A conformal image of the disc, of degree 6

The region is the image of |z| < 1 under f = z + z²/10 − z³/10 + z⁴/40 − z⁵/25 − z⁶/30. Bound the lowest eigenvalue λ of the continuum −∇² with a hard wall.

Bounds are rounded outwards (lower ones down, upper ones up). Gaps and percentages come from the printed bounds.

Here f′ = 1 + z/5 − 3z²/10 + z³/10 − z⁴/5 − z⁵/5, and 1/5 + 3/10 + 1/10 + 1/5 + 1/5 ≤ 1, so Re f′ > 0 and f is one-to-one. Pulled back to the disc, with z = r exp(iθ), the problem is −∇²ψ = λ|f′|²ψ. The area is π(1 + 1/50 + 3/100 + 1/400 + 1/125 + 1/150) ≤ 1.06717π, so with j = 2.4048255…, Faber–Krahn gives λ ≥ j²/1.06717 ≥ 5.419. The trial state 1 − r² gives λ ≤ 1/(1/6 + 1/600 + 3/2000 + 1/12000 + 1/5250 + 1/8400) ≤ 5.875. The torsion function solves −∇²w₁ = |f′|² term by term:

source | term of w₁ | ∫source×w₁/π
1 | (1 − r²)/4 | 0.129238
r²/25 | (1 − r⁴)/400 | 0.001734
9r⁴/100 | (1 − r⁶)/400 | 0.001958
r⁶/100 | (1 − r⁸)/6400 | 0.000131
r⁸/25 | (1 − r¹⁰)/2500 | 0.000350
r¹⁰/25 | (1 − r¹²)/3600 | 0.000250
2r/5 × cos θ | (r − r³)/20 × cos θ | 0.001356
−3r³/25 × cos θ | −(r − r⁵)/200 × cos θ | −0.000200
−3r⁵/50 × cos θ | −(r − r⁷)/800 × cos θ | −0.000059
−r⁷/25 × cos θ | −(r − r⁹)/2000 × cos θ | −0.000026
2r⁹/25 × cos θ | (r − r¹¹)/1500 × cos θ | 0.000037
−3r²/5 × cos 2θ | −(r² − r⁴)/20 × cos 2θ | 0.001124
r⁴/25 × cos 2θ | (r² − r⁶)/800 × cos 2θ | −0.000045
3r⁶/25 × cos 2θ | (r² − r⁸)/500 × cos 2θ | −0.000089
−r⁸/25 × cos 2θ | −(r² − r¹⁰)/2400 × cos 2θ | 0.000021
r³/5 × cos 3θ | (r³ − r⁵)/80 × cos 3θ | 0.000064
−2r⁵/25 × cos 3θ | −(r³ − r⁷)/500 × cos 3θ | −0.000017
3r⁷/25 × cos 3θ | (r³ − r⁹)/600 × cos 3θ | 0.000018
−2r⁴/5 × cos 4θ | −(r⁴ − r⁶)/50 × cos 4θ | 0.000152
−2r⁶/25 × cos 4θ | −(r⁴ − r⁸)/600 × cos 4θ | 0.000022
−2r⁵/5 × cos 5θ | −(r⁵ − r⁷)/60 × cos 5θ | 0.000079

The last column adds up to m₁ ≤ 0.13610. The disc with the same torsional rigidity πm₁ has a lower level (Kohler-Jobin), so λ ≥ j²/√(8m₁) ≥ 5.5423. Iterate −∇²wₙ₊₁ = |f′|²wₙ exactly, with mₙ = ∫|f′|²wₙ/π and m₀ = area/π. Then wₙ has the energy m₂ₙ₋₁/m₂ₙ, an upper bound, and the variance m₂ₙ₋₂/m₂ₙ − (m₂ₙ₋₁/m₂ₙ)². From below, Payne–Rayner's (∫ψ)² ≥ (4π/λ)∫ψ² gives λ²ⁿ⁺¹ ≥ 4/m₂ₙ, and Temple can use λ₂ ≥ 10.8, twice Faber–Krahn's bound (Krahn–Szegő).

n | m₂ₙ₋₁ | m₂ₙ | variance | Payne–Rayner | Temple | upper | Temple's gap/upper | time so far
1 | 0.1360985 | 0.02327231 | 11.656 | 5.5599 | 3.494 | 5.849 | 40% | 4 ms
2 | 0.004111601 | 0.0007304306 | 0.18 | 5.5936 | 5.595 | 5.630 | 0.62% | 20 ms
3 | 0.0001298981 | 2.310564×10⁻⁵ | 0.0066 | 5.6018 | 5.6206 | 5.62193 | 0.024% | 70 ms

The best mixtures of the first two, three and four iterates put λ in [5.606, 5.623], [5.621555, 5.621620] and [5.621612, 5.621614]. Against the last upper bound, Faber–Krahn is 3.6% too low, and Kohler-Jobin 1.4%.